A conformal image of the disc, of degree 9 and with twofold symmetry

The region is the image of |z| < 1 under f = z + z³/10 − 2z⁵/25 + z⁷/70 − z⁹/45. Bound the lowest eigenvalue λ of the continuum −∇² with a hard wall.

Bounds are rounded outwards (lower ones down, upper ones up). Gaps and percentages come from the printed bounds.

Here f′ = 1 + 3z²/10 − 2z⁴/5 + z⁶/10 − z⁸/5, and 3/10 + 2/5 + 1/10 + 1/5 ≤ 1, so Re f′ > 0 and f is one-to-one, though the wall has a cusp wherever f′ vanishes on the rim. Pulled back to the disc, with z = r exp(iθ), the problem is −∇²ψ = λ|f′|²ψ. The area is π(1 + 3/100 + 4/125 + 1/700 + 1/225) ≤ 1.06788π, so with j = 2.4048255…, Faber–Krahn gives λ ≥ j²/1.06788 ≥ 5.415. The trial state 1 − r² gives λ ≤ 1/(1/6 + 3/2000 + 2/2625 + 1/50400 + 1/24750) ≤ 5.918. The torsion function solves −∇²w₁ = |f′|² term by term:

source | term of w₁ | ∫source×w₁/π
1 | (1 − r²)/4 | 0.12836
9r⁴/100 | (1 − r⁶)/400 | 0.00195
4r⁸/25 | (1 − r¹⁰)/625 | 0.00139
r¹²/100 | (1 − r¹⁴)/19600 | 0.00005
r¹⁶/25 | (1 − r¹⁸)/8100 | 0.00012
3r²/5 × cos 2θ | (r² − r⁴)/20 × cos 2θ | 0.00100
−6r⁶/25 × cos 2θ | −(r² − r⁸)/250 × cos 2θ | −0.00015
−2r¹⁰/25 × cos 2θ | −(r² − r¹²)/1750 × cos 2θ | −0.00003
−r¹⁴/25 × cos 2θ | −(r² − r¹⁶)/6300 × cos 2θ | −0.00001
−4r⁴/5 × cos 4θ | −(r⁴ − r⁶)/25 × cos 4θ | 0.00048
3r⁸/50 × cos 4θ | (r⁴ − r¹⁰)/1400 × cos 4θ | −0.00002
4r¹²/25 × cos 4θ | (r⁴ − r¹⁴)/1125 × cos 4θ | −0.00003
r⁶/5 × cos 6θ | (r⁶ − r⁸)/140 × cos 6θ | 0.00001
−3r¹⁰/25 × cos 6θ | −(r⁶ − r¹²)/900 × cos 6θ | −3×10⁻⁶
−2r⁸/5 × cos 8θ | −(r⁸ − r¹⁰)/90 × cos 8θ | 0.00002

The last column adds up to m₁ ≤ 0.13314. The disc with the same torsional rigidity πm₁ has a lower level (Kohler-Jobin), so λ ≥ j²/√(8m₁) ≥ 5.6036. Iterate −∇²wₙ₊₁ = |f′|²wₙ exactly, with mₙ = ∫|f′|²wₙ/π and m₀ = area/π. Then wₙ has the energy m₂ₙ₋₁/m₂ₙ, an upper bound, and the variance m₂ₙ₋₂/m₂ₙ − (m₂ₙ₋₁/m₂ₙ)². From below, Payne–Rayner's (∫ψ)² ≥ (4π/λ)∫ψ² gives λ²ⁿ⁺¹ ≥ 4/m₂ₙ, and Temple can use λ₂ ≥ 10.8, twice Faber–Krahn's bound (Krahn–Szegő).

n | m₂ₙ₋₁ | m₂ₙ | variance | Payne–Rayner | Temple | upper | Temple's gap/upper | time so far
1 | 0.1331355 | 0.02242718 | 12.375 | 5.6289 | 3.391 | 5.9364 | 43% | 3 ms
2 | 0.003906313 | 0.0006842135 | 0.18 | 5.6672 | 5.673 | 5.7093 | 0.64% | 20 ms
3 | 0.0001199703 | 2.104002×10⁻⁵ | 0.0068 | 5.6773 | 5.7006 | 5.70201 | 0.025% | 0.1 s

The best mixtures of the first two, three and four iterates put λ in [5.685, 5.703], [5.701649, 5.701709] and [5.701704, 5.701705]. Against the last upper bound, Faber–Krahn is 5.0% too low, and Kohler-Jobin 1.7%.